Checking a proposed bound for the transverse-field Ising model on a graph of five sites and five bonds

Each site has a spin ½ with Pauli matrices X, Y, Z, and a string is a product of these. A bound on the lowest eigenvalue E₀ is claimed by adding the numbered lines. Is the proof sound, and is the claim true?
  (a) H = 2Z₁Z₂ + 2Z₂Z₃ + 2Z₂Z₄ + 2Z₂Z₅ + 2Z₄Z₅ − 5X₁ − 5X₂ − 5X₃ − 5X₄ − 3X₅
    (1) 2Z₂Z₄ + 2Z₂Z₅ + 2Z₄Z₅ ≥ −2, as the strings commute, and their product keeps the three terms from all being negative
    (2) −5X₂ + 2Z₁Z₂ ≥ −√29, as these anticommute
    (3) −5X₃ + 2Z₂Z₃ ≥ −√29, as these anticommute
    (4) −5X₄ ≥ −5
    (5) −3X₅ ≥ −3
    Claim: E₀ ≥ −10 − 2√29
  (b) H = −3Z₁Z₂ − 3Z₂Z₃ − 3Z₂Z₄ − 3Z₂Z₅ − 2Z₄Z₅ − 2X₁ − X₂ − 4X₃ − 2X₄ − 2X₅
    (1) −2X₁ − 3Z₁Z₂ ≥ −√13, as these anticommute
    (2) −X₂ ≥ −1
    (3) −4X₃ − 3Z₂Z₃ ≥ −5, as these anticommute
    (4) −2X₄ − 3Z₂Z₄ − 2Z₄Z₅ ≥ −√17, as these anticommute
    (5) −2X₅ − 3Z₂Z₅ ≥ −√13, as these anticommute
    Claim: E₀ ≥ −6 − 2√13 − √17
  (c) H = Z₁Z₂ + Z₂Z₃ + Z₂Z₄ + Z₂Z₅ + 2Z₄Z₅ − 2X₁ − X₂ − 2X₃ − X₄ − X₅
    (1) Z₂Z₄ + Z₂Z₅ + 2Z₄Z₅ ≥ −2, as one term is frustrated
    (2) −2X₁ + Z₁Z₂ ≥ −√5, as these anticommute
    (3) −X₂ ≥ −1
    (4) −2X₃ + Z₂Z₃ ≥ −√5, as these anticommute
    (5) −X₄ ≥ −1
    (6) −X₅ ≥ −1
    Claim: E₀ ≥ −5 − 2√5

Proved bounds are rounded outwards (lower ones down, upper ones up). Percentages come from the rounded numbers as printed.

(a) Line by line:
(1) (Z₂Z₄)(Z₂Z₅) = Z₄Z₅, so when the first two terms are negative the third is positive. The cheapest term to give up leaves −2.
(2) (−5X₂ + 2Z₁Z₂)² = 29, so the minimum is −√29.
(3) (−5X₃ + 2Z₂Z₃)² = 29, so the minimum is −√29.
(4) (−5X₄)² = 25, so the minimum is −5.
(5) (−3X₅)² = 9, so the minimum is −3.
The left sides add up to H − (−5X₁), not to H. With the missing term bounded by its size, the argument proves only E₀ ≥ −2 − √29 − √29 − 5 − 3 − 5 = −15 − 2√29 ≥ −25.7704, against the claimed −10 − 2√29 ≈ −20.7703.

For an upper bound, start from the state with X₁ = X₂ = X₃ = X₄ = X₅ = 1. With c = cos θ and s = sin θ, U = exp(iθG/2) has U†PU = cP + i·sPG if P anticommutes with G. Apply U in turn for
  G = Z₄Y₅, c₁ = 24/25, s₁ = −7/25
  G = Z₂Y₅, c₂ = 24/25, s₂ = −7/25
  G = Z₂Y₃, c₃ = 40/41, s₃ = −9/41
  G = Y₁Z₂, c₄ = 40/41, s₄ = −9/41
Only products of the fixed strings have nonzero means in the starting state, so ⟨Z₁Z₂⟩ = s₄ = −9/41, ⟨Z₂Z₃⟩ = s₃ = −9/41, ⟨Z₂Z₄⟩ = 0, ⟨Z₂Z₅⟩ = c₁s₂ = −168/625, ⟨Z₄Z₅⟩ = s₁c₂ = −168/625, ⟨X₁⟩ = c₄ = 40/41, ⟨X₂⟩ = c₂c₃c₄ = 1536/1681, ⟨X₃⟩ = c₃ = 40/41, ⟨X₄⟩ = c₁ = 24/25, ⟨X₅⟩ = c₁c₂ = 576/625. This gives ⟨H⟩ = 2·(−9/41) + 2·(−9/41) + 2·(−168/625) + 2·(−168/625) − 5·(40/41) − 5·(1536/1681) − 5·(40/41) − 5·(24/25) − 3·(576/625) ≤ −23.8428. That is below the claimed bound, so the claim is false.

Hence −25.7704 ≤ E₀ ≤ −23.8428, a gap of 8.1% of the trial energy's depth below the spectrum's mean (at 0). Numerically (uncertified) E₀ ≈ −23.9659, so the lower bound has 94% of the slack.

(b) Line by line:
(1) (−2X₁ − 3Z₁Z₂)² = 13, so the minimum is −√13.
(2) (−X₂)² = 1, so the minimum is −1.
(3) (−4X₃ − 3Z₂Z₃)² = 25, so the minimum is −5.
(4) Z₂Z₄ and Z₄Z₅ commute, and leave the cross term 2(−3Z₂Z₄)(−2Z₄Z₅) = 12Z₂Z₅. The square is 17 + 12Z₂Z₅, so the minimum is −√29, not −√17.
(5) (−2X₅ − 3Z₂Z₅)² = 13, so the minimum is −√13.
The left sides add up to H. With line (4) corrected, the argument proves only E₀ ≥ −√13 − 1 − 5 − √29 − √13 = −6 − 2√13 − √29 ≥ −18.5963, against the claimed −6 − 2√13 − √17 ≈ −17.3342.

For an upper bound, take these blocks side by side (unnormalized, with Z = 1 on ↑):
  |↑⟩ + 3|↓⟩ on site 1, with ⟨X₁⟩ = 3/5, ⟨Z₁⟩ = −4/5
  |↓↑⟩ + 5|↓↓⟩ on sites 2 and 4, with ⟨X₂⟩ = 0, ⟨Z₂⟩ = −1, ⟨X₄⟩ = 5/13, ⟨Z₄⟩ = −12/13, ⟨Z₂Z₄⟩ = 12/13
  |↑⟩ + 2|↓⟩ on site 3, with ⟨X₃⟩ = 4/5, ⟨Z₃⟩ = −3/5
  |↑⟩ + 5|↓⟩ on site 5, with ⟨X₅⟩ = 5/13, ⟨Z₅⟩ = −12/13
A term's mean is the product of its parts' means in the blocks. This gives ⟨H⟩ = −3·(−4/5)·(−1) − 3·(−1)·(−3/5) − 3·(12/13) − 3·(−1)·(−12/13) − 2·(−12/13)·(−12/13) − 2·(3/5) − 4·(4/5) − 2·(5/13) − 2·(5/13) ≤ −17.3810. That is below the claimed bound, so the claim is false.

Hence −18.5963 ≤ E₀ ≤ −17.3810, a gap of 7.0% of the trial energy's depth below the spectrum's mean (at 0). Numerically E₀ ≈ −17.5322, so the lower bound has 88% of the slack.

(c) Line by line:
(1) (Z₂Z₄)(Z₂Z₅) = Z₄Z₅, so when the first two terms are negative the third is positive. The cheapest term to give up leaves −2.
(2) (−2X₁ + Z₁Z₂)² = 5, so the minimum is −√5.
(3) (−X₂)² = 1, so the minimum is −1.
(4) (−2X₃ + Z₂Z₃)² = 5, so the minimum is −√5.
(5) (−X₄)² = 1, so the minimum is −1.
(6) (−X₅)² = 1, so the minimum is −1.
The left sides add up to H. So the proof is sound, and E₀ ≥ −5 − 2√5 ≥ −9.4722.

For an upper bound, start from the state with X₁ = X₂ = X₃ = X₄ = X₅ = 1. Apply U in turn for
  G = Y₄Z₅, c₁ = 21/29, s₁ = −20/29
  G = Z₂Y₃, c₂ = 24/25, s₂ = −7/25
  G = Y₁Z₂, c₃ = 24/25, s₃ = −7/25
  G = Z₂Y₅, c₄ = 24/25, s₄ = −7/25
Then ⟨Z₁Z₂⟩ = s₃ = −7/25, ⟨Z₂Z₃⟩ = s₂ = −7/25, ⟨Z₂Z₄⟩ = 0, ⟨Z₂Z₅⟩ = c₁s₄ = −147/725, ⟨Z₄Z₅⟩ = s₁c₄ = −96/145, ⟨X₁⟩ = c₃ = 24/25, ⟨X₂⟩ = c₂c₃c₄ = 13824/15625, ⟨X₃⟩ = c₂ = 24/25, ⟨X₄⟩ = c₁ = 21/29, ⟨X₅⟩ = c₁c₄ = 504/725. This gives ⟨H⟩ = −7/25 − 7/25 − 147/725 + 2·(−96/145) − 2·(24/25) − 13824/15625 − 2·(24/25) − 21/29 − 504/725 ≤ −8.2309.

Hence −9.4722 ≤ E₀ ≤ −8.2309, a gap of 15% of the trial energy's depth below the spectrum's mean (at 0). Numerically E₀ ≈ −8.2538, so the lower bound has 98% of the slack.